Weighted clusters for a compass–Heisenberg-type model on the body-centred cubic lattice, K = −1, J = 0.1

Spins 1/2 with Pauli matrices σ = (X, Y, Z) sit on the infinite body-centred cubic lattice. Its 3D cell has four sites (A1, A2, B1, B2), and B1(−1,−1,0) is B1 shifted by (−1,−1,0) cells. Each cell's 16 bonds are equivalent, with K = −1: x-bonds A1–B1, A1–B1(−1,−1,0), A1–B2(−1,0,0), A1–B2(0,−1,0), A2–B1, A2–B1(−1,−1,0), A2–B2(−1,0,1), A2–B2(0,−1,1); y-bonds A1–B1(−1,0,0), A1–B1(0,−1,0), A1–B2, A1–B2(−1,−1,0), A2–B1(−1,0,0), A2–B1(0,−1,0), A2–B2(0,0,1), A2–B2(−1,−1,1).
H = Σ K σᵞᵢσᵞⱼ + J Σ σᵢ·σⱼ counts each bond once, with J = 0.1. Here γ is the bond's own axis. Bound the ground-state energy per site, e.

Bounds are rounded outwards (lower ones down, upper ones up), and a tiny safety margin can shift even round values. Gaps and percentages come from the printed numbers.

Let k be the mean of ⟨σᵞσᵞ⟩ over the bonds and c that of ⟨σ·σ⟩ over the bonds. Then e = −4k + 0.4 c. A symmetry that permutes the bonds' axes permutes X, Y and Z with them, by a rotation that includes time reversal if the permutation is odd. One bond is diagonal in Bell states, with levels 0.7, 1.1, −0.9, −0.9. Term by term, e ≥ −4 × 0.9 = −3.6000.

Any state bounds e from above. These repeat a unit along the given cell vectors, perhaps with commuting or disjoint gates on top, so that interval arithmetic can evaluate them on the infinite lattice.
optimized unit | repeated by | e ≤
eight unentangled spins | (1,1,0) (1,−1,0) (0,0,1) | −2 + 10⁻⁶
eight spins with 32 commuting gates exp(−iθSᶻSᶻ), one a bond, in local axes | (1,1,0) (1,−1,0) (0,0,1) | −2.0807
one 16-site cluster | (1,1,0) (1,−1,1) (1,−1,−1) | −2.0423
one 16-site cluster joined by four 4-site gates | (2,−2,0) (1,1,0) (0,0,1) | −2.0630

For Anderson's cluster bound, spread one cell's total couplings, −16 for k and 1.6 for c, over the matching terms in a cluster, to make an operator W. Averaged over its symmetry copies, ⟨W⟩ = 4e in the ground state, so e ≥ λ/4 for its lowest eigenvalue λ. The weights can be tuned, and other terms added with weights that cancel over equivalent places, since neither changes that average. These are six of 50 clusters tried with tuned weights, each the best trade-off of bound and simplicity in its size range, except V, picked as a weaker contrast:
I, a bond with three of its 14 neighbours: A1, B1, B2, A1(1,0,0), A1(0,1,0)
II, a square with three of its 20 neighbours: A1, B1, A1(1,0,0), B1(0,−1,0), B2(0,−1,0), A2, A2(1,0,0)
III, a square with five of its 20 neighbours: A1, B1, A1(1,0,0), B2, B1(0,−1,0), A1(0,1,0), A1(1,1,0), A2, A2(1,0,0)
IV, a bond with eight of its 14 neighbours and one further site: A1, B1, A2, B2, A1(1,0,0), A1(0,1,0), B1(−1,0,0), B1(0,−1,0), B2(−1,0,0), B2(0,−1,0), A2(0,0,−1)
V, B1 with its eight neighbours and two further sites: B1, A1, A2, A1(1,0,0), A1(0,1,0), A2(1,0,0), A2(0,1,0), A1(1,1,0), A2(1,1,0), B2, B2(0,0,1)
VI, a square with ten of its 22 neighbours: A1, B1, A1(1,1,0), B2, A1(1,0,0), A1(0,1,0), B1(1,0,0), B1(−1,0,0), B1(0,1,0), B1(0,−1,0), B2(1,0,0), B2(−1,0,0), B2(0,1,0), B2(0,−1,0)

The table has certified lower bounds on e, with the number of free weights in brackets. The gap is from a row's best bound to the best trial state's energy, relative to that energy's magnitude, 2.0807.
cluster | sites | bonds | equal weights | tuned weights | added pair terms | added four-site terms | gap | seconds
I | 5 | 6 | −2.4104 | −2.4002 (2) | −2.3769 (4) | −2.3769 (7) | 14% | 0.1
II | 7 | 10 | −2.3239 | −2.3036 (8) | −2.3010 (20) | −2.2892 (132) | 10% | 0.9
III | 9 | 14 | −2.2647 | −2.2504 (12) | −2.2389 (37) | not run | 7.6% | 2
IV | 11 | 20 | −2.2726 | −2.2229 (10) | −2.2088 (29) | not run | 6.2% | 4
V | 11 | 16 | −2.2428 | −2.2346 (2) | −2.1986 (6) | −2.1964 (34) | 5.6% | 6
VI | 14 | 24 | −2.2044 | −2.1896 (2) | −2.1892 (6) | not run | 5.2% | 18
On VI, tuned weights close 12% of the gap from −2.2044 and added pair terms 0.32%.

Number the sites of VI from 1 to 14. Each row's terms share its weight evenly.
for | terms | equal weight | mean in a ground state of that W | tuned weight
k | 1–2, 1–4, 2–3, 2–5, 2–6, 3–4, 4–5, 4–6 | −16/3 | 0.550 | −12.4
k | 1–8, 1–10, 1–12, 1–14, 3–7, 3–9, 3–11, 3–13, 5–7, 5–10, 5–11, 5–14, 6–8, 6–9, 6–12, 6–13 | −32/3 | 0.579 | −3.6
c | 1–2, 1–4, 2–3, 2–5, 2–6, 3–4, 4–5, 4–6 | 8/15 | 0.153 | 3.1
c | 1–8, 1–10, 1–12, 1–14, 3–7, 3–9, 3–11, 3–13, 5–7, 5–10, 5–11, 5–14, 6–8, 6–9, 6–12, 6–13 | 16/15 | 0.194 | −1.5
Equal weights let k be 0.550 on 1–2 but 0.579 on the equivalent 1–8. Tuning gives these two terms the weights −1.6 and −0.23, and both means become 0.564 in a mixture of the tuned W's lowest states. With these rounded weights, interval Cholesky factorization proves W ≥ −8.7584, so e ≥ −2.1896.

The best lower bound is the table's entry for VI with added pair terms, whose certificate isn't printed. So −2.1892 ≤ e ≤ −2.0807, which is 0.0807 to 0.1892 below the unentangled state's −2. Diagonalizing 16 sites with periods (2,0,0) (0,2,0) (0,0,1) gives an uncertified −2.1385.
uncertified mean | optimum of cluster VI | best trial state | difference × coefficient in e
k | 0.5640 | 0.5296 | 0.1376
c | 0.1674 | 0.0944 | −0.0292
The last column adds up to 0.1084, which differs from cluster VI's gap of 0.1085 owing to rounding.

Retuning cluster IV, without added terms, at other values of J gives these bounds, beside its uncertified means:
J | e ≥ | k | c
−0.5 | −4.2401 | 0.57 | 0.98
−0.3 | −3.4553 | 0.57 | 0.98
−0.1 | −2.6837 | 0.58 | 0.95
0.3 | −2.0913 | 0.56 | 0.14
0.5 | −2.0001 | 0.34 | −0.32
0.9 | −3.8171 | −0.14 | −1.21
Used as a trial state at another J, the original ground state has energy e + (4c)(J − 0.1), which can't be below that row's bound. Since e ≤ −2.0807, J = 0.5 gives c ≥ (−2.0001 + 2.0807)/1.6 ≥ 0.050 and J = −0.1 gives c ≤ (−2.6837 + 2.0807)/(−0.8) ≤ 0.754.